The vorticity at which a superconducting disc nucleates in a uniform field

The linearized Ginzburg–Landau operator H = (−i∇ − A)² − 6r² acts on the continuum disc r < 1, with ∂ψ/∂r = 0 at r = 1. The field is B = 4, so A_φ = 2r. Which angular factor e^(imφ) has the lowest level E, and what is E?

Bounds are rounded outwards (lower ones down, upper ones up). Gaps come from the printed numbers.

The enclosed flux is Φ = 2r² quanta, and sector m has the potential (m − Φ)²/r² − 6r². Since 0 ≤ Φ ≤ 2, any m < 0 or m > 2 has a higher potential everywhere than the nearer of those two, and can't be lowest. Put x = r² and write the radial function as r^|m| f(x). For f > 0 obeying the boundary conditions, a sector's lowest level lies within the range of Hf/f (Barta). When its numerator and denominator are expanded in x^j(1 − x)^(n − j), with n the larger degree, Hf/f is a weighted mean of the ratios of their coefficients. Numerical solutions suggest separating the sectors at −1.3.

m = 1: Hf = −4x f″ − 8f′ − (4 + 2x)f, with f′(1) = −½f(1).
  f = 3 − x, f′ = −1,
  Hf/f = (−4 − 2x + 2x²)/(3 − x).
The ratios are −4/3 ≈ −1.33, −10/5 ≈ −2.00, −4/2 ≈ −2.00, all below −1.3.

m = 0: Hf = −4x f″ − 4f′ − 2x f, with f′(1) = 0.
  f = 7 + 2x − x², f′ = 2 − 2x,
  Hf/f = (−8 + 2x − 4x² + 2x³)/(7 + 2x − x²).
The ratios are −8/7 ≈ −1.14, −22/23 ≈ −0.96, −24/24 ≈ −1.00, −8/8 ≈ −1.00, all above −1.3.

m = 2: Hf = −4x f″ − 12f′ − (8 + 2x)f, with f′(1) = −f(1).
  f = 7 − 5x + x², f′ = −5 + 2x,
  Hf/f = (4 − 6x + 2x² − 2x³)/(7 − 5x + x²).
The ratios are 4/7 ≈ 0.57, 6/16 ≈ 0.38, 2/12 ≈ 0.17, −2/3 ≈ −0.67, all above −1.3.

So the ground state has m = 1. Polynomials fitted to flatten Hf/f about the numerical energies, checked exactly, for it and for m = 0, which lies about 0.823 higher:
degree | E ≥ | E ≤ | m = 0 level ≥ | ≤ | E's gap/splitting | seconds
3 | −1.8445 | −1.8422 | −1.028 | −1.012 | 0.0028 | 0.009
4 | −1.84364 | −1.84304 | −1.02063 | −1.02030 | 7.3e-4 | 0.01
6 | −1.84333482 | −1.84333418 | −1.02047163 | −1.02047117 | 7.8e-7 | 0.02

The candidate sectors' lowest levels are about −1.020 (m = 0), −1.843 (m = 1) and −0.022 (m = 2).

The lowest sector as B is scaled:
factor | m | lower | upper
0.3 | 0 | −2.9771 | −2.9770
0.55 | 0 | −2.5093 | −2.5092
0.85 | 1 | −1.9352 | −1.9351
1 | 1 | −1.8434 | −1.8433
1.1 | 1 | −1.7233 | −1.7232